Glauber dynamics of the Ising model with mixed couplings in a field on the diamond chain

Every site of the diamond chain (each hub site has 4 slanted bonds; each side site has 2 slanted bonds and 1 vertical bond) has a spin + or −. A configuration's weight has a factor 4/5 per slanted bond with equal spins, 6 per vertical bond with equal spins and 2 per +. At rate 1 each site is redrawn given the rest. Bound the generator's least nonzero decay rate Δ, for all large periodic systems whose length is a multiple of 6 cells.

All bounds and ranges are rounded outwards (lower limits down, upper ones up). The percentage width comes from the printed bounds.

Dobrushin's bound. A one-site difference between two coupled copies heals at rate 1. It spreads to a neighbour no faster than its influence, the total variation by which it changes that neighbour's law. So Δ ≥ 1 − Σ influence. Throughout, outside neighbours are treated as independent, even if shared or adjacent, which only adds cases. A site's law, as one neighbour (the partner) changes, with one row for each value of its odds:
other neighbours | odds +:− without the partner | P(+) if the partner is +, − | influence
hub site, slanted bond:
slanted +++ | 128:125 | 512/1137, 32/57 | 800/7201
slanted ++− | 8:5 | 32/57, 2/3 | 2/19
slanted +−− | 5:2 | 2/3, 25/33 | 1/11
slanted −−− | 125:32 | 25/33, 625/753 | 200/2761
side site, slanted bond:
slanted +, vertical + | 48:5 | 192/217, 12/13 | 108/2821
slanted +, vertical − | 4:15 | 16/91, 1/4 | 27/364
slanted −, vertical + | 15:1 | 12/13, 75/79 | 27/1027
slanted −, vertical − | 5:12 | 1/4, 25/73 | 27/292
side site, vertical bond:
slanted ++ | 32:25 | 192/217, 16/91 | 2000/2821
slanted +− | 2:1 | 12/13, 1/4 | 35/52
slanted −− | 25:8 | 75/79, 25/73 | 3500/5767
With the largest influences rounded up, weighting hub and side sites 5:11 multiplies each term by the neighbour's weight over the site's, and 1 − max((44/5)·27/292, (10/11)·0.1111 + 1·0.709) gives Δ ≥ 68/365.

Pairs. Minus the generator is a sum H of projectors hₓ = 1 − (conditional average over site x), which commute unless adjacent, so H² ≥ H + Σ{h,h′} over bonds. Also {h,h′} ≥ −c(th + h′/t) for any t > 0, with c the two sites' maximal correlation given the rest. The largest distinct values:
bond | their odds without each other | joint weights | c²
slanted | 128:125, 4:15 | [[512,2400], [625,1875]] | 540000²/(2912·2500·1137·4275) = 0.008241
slanted | 128:125, 5:12 | [[512,1536], [625,1200]] | 345600²/(2048·1825·1137·2736) = 0.01027
slanted | 8:5, 5:12 | [[32,96], [25,48]] | 864²/(128·73·57·144) = 27/2774
slanted | 5:2, 5:12 | [[50,150], [25,48]] | 1350²/(200·73·75·198) = 27/3212
vertical | 32:25, 32:25 | [[3072,400], [400,1875]] | 0.5026
vertical | 32:25, 2:1 | [[192,16], [25,75]] | 14000²/(208·100·217·91) = 0.4772
vertical | 32:25, 25:8 | [[4800,256], [625,1200]] | 0.4303
vertical | 2:1, 2:1 | [[12,1], [1,3]] | 35²/(13·4·13·4) = 0.4530
So c ≤ 0.1014 on slanted bonds and 0.709 on vertical bonds. Then weighting hub and side sites 1:2 multiplies each term by the neighbour's weight over the site's, and 1 − max(8·0.1014, 1·0.1014 + 1·0.709) gives Δ ≥ 0.1888.

The coefficient of h may depend on the other sites, which h leaves alone. An exact check shows {h,h′} + ah + a′h′ ≥ 0 with these a, listed by the site's odds without its partner, for partner +, −:
hub site, slanted bond: 128:125 → 0.19, 0.18; 8:5 → 0.19, 0.2; 5:2 → 0.18, 0.2; 125:32 → 0.16, 0.19
side site, slanted bond: 48:5 → 0.02, 0.04; 4:15 → 0.03, 0.07; 15:1 → 0.01, 0.03; 5:12 → 0.03, 0.1
side site, vertical bond: 32:25 → 0.72, 0.71; 2:1 → 0.7, 0.66; 25:8 → 0.7, 0.56
Over its bonds, a site's a add up, for example, to 2·0.2 + 2·0.18 = 0.76 amid slanted ++−− (hub); 2·0.02 + 0.72 = 0.76 amid slanted ++, vertical + (side); 2·0.03 + 0.71 = 0.77 amid slanted ++, vertical − (side); 0.04 + 0.01 + 0.7 = 0.75 amid slanted +−, vertical + (side); 0.07 + 0.03 + 0.66 = 0.76 amid slanted +−, vertical − (side); 2·0.03 + 0.7 = 0.76 amid slanted −−, vertical + (side); 2·0.1 + 0.56 = 0.76 amid slanted −−, vertical − (side). The largest possible sum is 0.77, so Δ ≥ 0.23.

Clusters. A semidefinite program shares the products in H² among the bonds and the connected sets of k sites, so that each set's Σb{h,h′} + Σah is ≥ 0 for every boundary. Then Δ ≥ 1 − Σa, summed over the sets that contain a site.
k | shapes | boundary cases | Δ ≥ (each a constant) | Δ ≥ (each a depends on the neighbours) | unknowns in the latter | seconds
2 | 2 | 22 | 0.189 | 0.256 | 22 | 0.04
3 | 3 | 81 | 0.247 | 0.2662 | 76 | 0.2
4 | 3 | 148 | 0.2653 | 0.2683 | 114 | 2
5 | 5 | 364 | 0.2654 | 0.2689 | 189 | 39
Without the positive products of non-neighbours, k = 5 gives 0.2665.

Upper bound. Δ ≤ ⟨H²⟩/⟨H⟩ for any test function. Take Σεₓuₓ, with u = 1, −1 on +, − and ε changing sign across slanted bonds only, of size 1:4 on hub and side sites. With dₓ = hₓuₓ, the ratio is 1 + 2Σ_bonds Re(ε*ε′)⟨dd′⟩/Σ_sites |ε|²⟨d²⟩. Each average lies between its extremes over all boundary conditions of a surrounding patch:
patch | ⟨d²⟩ hub | ⟨d²⟩ side | ⟨dd′⟩ slanted | ⟨dd′⟩ vertical | Δ ≤
6 sites (0.01 s) | 0.913 to 0.943 | 0.391 to 0.415 | 0.0394 to 0.0427 | −0.284 to −0.263 | 0.320
10 sites (0.02 s) | 0.924 to 0.93 | 0.398 to 0.4 | 0.0403 to 0.0407 | −0.271 to −0.269 | 0.280
14 sites (0.04 s) | 0.9275 to 0.9279 | 0.3982 to 0.3985 | 0.04049 to 0.04056 | −0.2701 to −0.2698 | 0.2742
20 sites (2 s) | 0.927722 to 0.927731 | 0.398376 to 0.398382 | 0.040509 to 0.040512 | −0.269944 to −0.269939 | 0.2736
Per cell, the last is 1 + (−32·0.040509 − 32·0.269939)/(0.927731 + 32·0.398382). So 0.2689 ≤ Δ ≤ 0.2736, a width of 1.7% of the upper bound.